Two bosons in a tilted box with a barrier, in one dimension

Two bosons (ħ = m = 1) move in the continuum between hard walls at x = ±4, in the potential v(x) = 0.2x + χ[−0.25, 0.25], where χ is 1 on its interval and 0 elsewhere. They have the Gaussian repulsion w(r) = 0.5 exp(−r²). E is the lowest level, and E′ the second level.

Bounds, including those on one-particle levels and Onsager's cost, are rounded outwards (lower ones down, upper ones up). Tabulated gaps come from the printed numbers.

The lowest one-particle levels are:
orbital | free wavenumber | energy to first order in v | certified at least
1 | (1/8)π | 0.077 + 0.125 | −0.144
2 | (1/4)π | 0.308 + 0.002 | 0.448
3 | (3/8)π | 0.694 + 0.121 | 0.756
4 | (1/2)π | 1.234 + 0.006 | 1.355
5 | (5/8)π | 1.928 + 0.115 | 2.015
Dropping w gives E ≥ −2 × 0.144 = −0.288.

Onsager: w is positive definite, so the two particles with countercharges 0.9 and 0.8 at −2.75 and −1.25 have energy ≥ 0, self-terms included. In place of their repulsion, v gains 0.9w(|x + 2.75|) + 0.8w(|x + 1.25|), at a cost of ½(2 + 0.9² + 0.8²)w(0) + 0.72w(1.5) ≤ 0.901. The new levels give E ≥ 2 × 0.280 − 0.901 = −0.341, worse than dropping w.

A preliminary trial state gives E ≤ −0.04. Bazley's inequality w ≥ P[P(w + c)⁻¹P]⁻¹P − c holds for any projection P and shift c > 0. If P keeps the orbital products with energy under the cutoff −0.04 + c, all others stay at or above −0.04, and a finite matrix gives the bound. For the orbitals (1,1) alone, ⟨w⟩ ≈ 0.260 would become 1/2.0064 − 0.3 ≈ 0.198 at c = 0.3. The cutoff 0.26 keeps one state and gives −0.089. The best trial state's main configurations in the first eight orbitals have these uncertified weights.
orbitals | energy | in that matrix's lowest state | in the best trial state
(1,1) | −2 × 0.144 = −0.288 | 1.0000 | 0.9775
(1,2) | −0.144 + 0.448 = 0.304 | left out | 0.0138
(2,2) | 2 × 0.448 = 0.896 | left out | 0.0025
(2,3) | 0.448 + 0.756 = 1.204 | left out | 0.0023
(3,3) | 2 × 0.756 = 1.512 | left out | 0.0012
(1,4) | −0.144 + 1.355 = 1.211 | left out | 0.0010
(1,5) | −0.144 + 2.015 = 1.871 | left out | 0.0008
all others | – | under 0.0005 | 0.0009

Rayleigh–Ritz gives upper bounds, and gaps are relative to w's effect, 0.240.
c | cutoff | states | lower | upper | gap | time
0.3 | 0.26 | 1 | −0.089 | −0.027 | 26% | 20 ms
1 | 0.96 | 4 | −0.057 | −0.036 | 8.8% | 20 ms
3 | 2.96 | 14 | −0.0486 | −0.0466 | 0.83% | 30 ms
10 | 9.96 | 48 | −0.047963 | −0.047940 | 0.0096% | 30 ms
30 | 29.96 | 148 | −0.0479605 | −0.0479532 | 0.0030% | 20 ms
At the fixed cutoff 9.96, c = 0.5 gives −0.0481872, c = 5 gives −0.0479768, c = 10 gives −0.0479624 and c = 11 gives only the omitted states' 9.96 − 11 = −1.04. Altogether −0.0479605 ≤ E ≤ −0.0479532. Even without w, the enclosures of the orbital energies would leave a gap of 4.5×10⁻⁶.

The same method encloses the other states.
state | bound without w | main orbitals and weight | lower | upper | minus E
second level | 0.304 | (1,2), 88% | 0.398964 | 0.398982 | [0.4469172, 0.4469425]
third level | 0.612 | (1,3), 87% | 0.797087 | 0.797099 | [0.8450402, 0.8450595]

Other repulsions give:
w | E | E′ − E
0.05 exp(−r²) | [−0.26128, −0.26127] | [0.57923, 0.57927]
0.125 exp(−r²) | [−0.22334, −0.22333] | [0.55882, 0.55885]
0.25 exp(−r²) | [−0.16212, −0.16211] | [0.52247, 0.52250]
0.75 exp(−r²) | [0.05360, 0.05362] | [0.37668, 0.37672]